Onsager's lower bound for No⁴⁰⁺

The nobelium ion No⁴⁰⁺ has 62 electrons and a fixed nucleus, with H = Σᵢ(−½∇ᵢ² − 102/rᵢ) + W (continuum, nonrelativistic, atomic units), where W sums 1/rᵢⱼ over 1891 pairs. Bound its lowest energy E by replacing W with a one-electron potential.

Bounds are rounded outwards (lower ones down, upper ones up). Gaps and percentages come from the printed numbers.

The Hartree–Fock determinant [Kr] 4d¹⁰ 4f¹⁴ 5s² ¹S gives E ≤ −31983. Its repulsion, 8592, is a spherical Hartree energy of 9049 less X = 457 for exchange and self-interaction. Dropping W leaves hydrogenic shells with 2, 8, 18, 32 and 2 electrons, so E ≥ −102²(2/2 + 8/8 + 18/18 + 32/32 + 2/50) ≥ −42033.

Smear each electron into a unit cloud ∝ exp(−|x − xᵢ|²/s²). By Newton's theorem two clouds repel by at most 1/rᵢⱼ, and the 62 clouds minus any screening charge σ have positive Coulomb energy, a square that we drop. If σ is a sum of Gaussians with charges q and radii a,

W ≥ Σᵢu(rᵢ) − D,  u(r) = Σq erf(r/√(a² + s²))/r − 1/(√(2π)s),  D = ΣΣqq′/√(π(a² + a′²)).

The electrons are now independent, so E is at least the sum of the 62 lowest levels of −½∇² − 102/r + u, less D. One Gaussian, with q = 54.7, a = 0.15 and s = 0.041, makes u = 54.7 erf(r/√0.024181)/r − 1/(0.041√(2π)) and D = 54.7²/(0.15√(2π)) ≤ 7957.81. Sturm counts bound the levels from below, per electron: 1s² −4816.38, 2s² −934.04, 2p⁶ −928.34, 3s² −277.57, 3p⁶ −268.85, 3d¹⁰ −249.62, 4s² −123.08, 4p⁶ −117.82, 4d¹⁰ −106.50, 4f¹⁴ −87.07, 5s² −74.36, so E ≥ −25121.10 − 7957.81 ≥ −33079.

Mean radii run from 0.015 to 0.57, so let each electron take, at each r, the allowed s that makes u largest. Each row refits the parameters (the first four rows start from the later ones), and its gap is measured from −31983.

Gaussians in σ | total charge | allowed widths | E ≥ | gap | gap/X | seconds
1 | 54.7 | 0.041 | −33079 | 1096 | 2.40 | 0.5
4 | 61.9 | 0.034 | −32766 | 783 | 1.71 | 0.5
5 | 61.8 | 0.021, 0.06 | −32537 | 554 | 1.21 | 0.9
4 | 61.77 | 0.017, 0.036, 0.079 | −32479 | 496 | 1.09 | 0.8
1 | 53.4 | all | −32891 | 908 | 1.99 | 0.3
2 | 60.6 | all | −32458 | 475 | 1.04 | 0.4
3 | 61.4 | all | −32426 | 443 | 0.969 | 1
4 | 61.3 | all | −32423 | 440 | 0.963 | 2
5 | 62 | all | −32422 | 439 | 0.961 | 2

Of the first row's gap, more Gaussians alone remove 29%, free widths alone 17%, and both 60%.

With the single width 0.034, (q, a) = (5.7, 0.043), (14.5, 0.09), (23.2, 0.22), (18.5, 0.29) gives D ≤ 8611.04 and, per electron, the lower bounds 1s² −4742.81, 2s² −894.20, 2p⁶ −880.21, 3s² −272.58, 3p⁶ −262.18, 3d¹⁰ −238.93, 4s² −112.72, 4p⁶ −107.37, 4d¹⁰ −96.35, 4f¹⁴ −80.60, 5s² −64.97, so E ≥ −24154.32 − 8611.04 ≥ −32766.

The last row's (q, a) = (1.6, 0.014), (4.9, 0.037), (12.8, 0.088), (23.8, 0.2), (18.9, 0.32) gives D ≤ 8907.13 (the unrounded sum of self-energies near 72.9, 259, 743, 1130, 445 and cross terms near 224, 259, 214, 107, 741, 647, 324, 1573, 823, 1345). At a few radii, with one term for each Gaussian and the smeared electron's self-energy last, adding the terms as rounded:

r | best s | u(r) | screened charge 102 − ru
0.01 | 0.010 | 94 + 141 + 162 + 134 + 67 − 40 = 558 | 96.4
0.02 | 0.013 | 69 + 130 + 160 + 134 + 67 − 31 = 529 | 91.4
0.05 | 0.022 | 31.8 + 88.2 + 144.5 + 130.8 + 66.0 − 18.1 = 443.2 | 79.8
0.1 | 0.035 | 16.0 + 48.7 + 110.7 + 122.3 + 64.2 − 11.4 = 350.5 | 67.0
0.2 | 0.059 | 8.0 + 24.5 + 63.5 + 98.2 + 58.1 − 6.8 = 245.5 | 52.9
0.5 | 0.16 | 3.20 + 9.80 + 25.60 + 47.33 + 35.98 − 2.49 = 119.42 | 42.3
1 | 0.40 | 1.60 + 4.90 + 12.79 + 23.76 + 18.79 − 1.00 = 60.84 | 41.2

Its lowest levels, beside those of the bare nucleus:

subshell | electrons | −102²/2n² | level ≥ | running sum
1s | 2 | −5202 | −4659.02 | −9318.04
2s | 2 | −1301 | −873.81 | −11065.66
2p | 6 | −1301 | −852.01 | −16177.72
3s | 2 | −578 | −267.19 | −16712.10
3p | 6 | −578 | −255.91 | −18247.56
3d | 10 | −578 | −234.40 | −20591.56
4s | 2 | −325 | −107.22 | −20806.00
4p | 6 | −325 | −101.70 | −21416.20
4d | 10 | −325 | −91.25 | −22328.70
4f | 14 | −325 | −76.66 | −23401.94
5s | 2 | −208 | −56.46 | −23514.86

So E ≥ −23514.86 − 8907.13 ≥ −32422, and the gap of 439 is 1.4% of the upper bound's size and 5.1% of the repulsion. Deleting each Gaussian in turn, without refitting, costs 66, 298, 920, 1286 and 469.

Evaluating each step in the determinant splits the gap (uncertified):

source | first row | last row
smearing | 488 | 192
square: clouds about their mean | 307 | 243
square: that mean minus σ | 256 | 1
the rest: orbital relaxation, mesh and rounding | 45 | 3

The hole energy, u minus the potential of σ, stands in for exchange. Per electron:

orbital | ⟨r⟩ | s there | exchange | hole energy | ratio
1s | 0.015 | 0.012 | −36.0 | −55.0 | 1.5
2s | 0.062 | 0.025 | −15.2 | −26.3 | 1.7
2p | 0.052 | 0.022 | −15.1 | −29.2 | 1.9
3s | 0.15 | 0.047 | −7.94 | −14.4 | 1.8
3p | 0.14 | 0.044 | −7.80 | −15.2 | 1.9
3d | 0.12 | 0.039 | −7.68 | −16.0 | 2.1
4s | 0.31 | 0.087 | −4.31 | −7.82 | 1.8
4p | 0.31 | 0.087 | −4.13 | −7.98 | 1.9
4d | 0.30 | 0.084 | −3.88 | −8.10 | 2.1
4f | 0.28 | 0.079 | −3.57 | −8.23 | 2.3
5s | 0.57 | 0.19 | −1.32 | −3.85 | 2.9

Summed over the determinant's electrons, hole energies overshoot exchange by 38, 107, 141, 138 and 5.1 in shells n = 1, 2, 3, 4 and 5. The gap is 8.0 times the 5s orbital's binding energy, 54.9, far too coarse for ionization energies.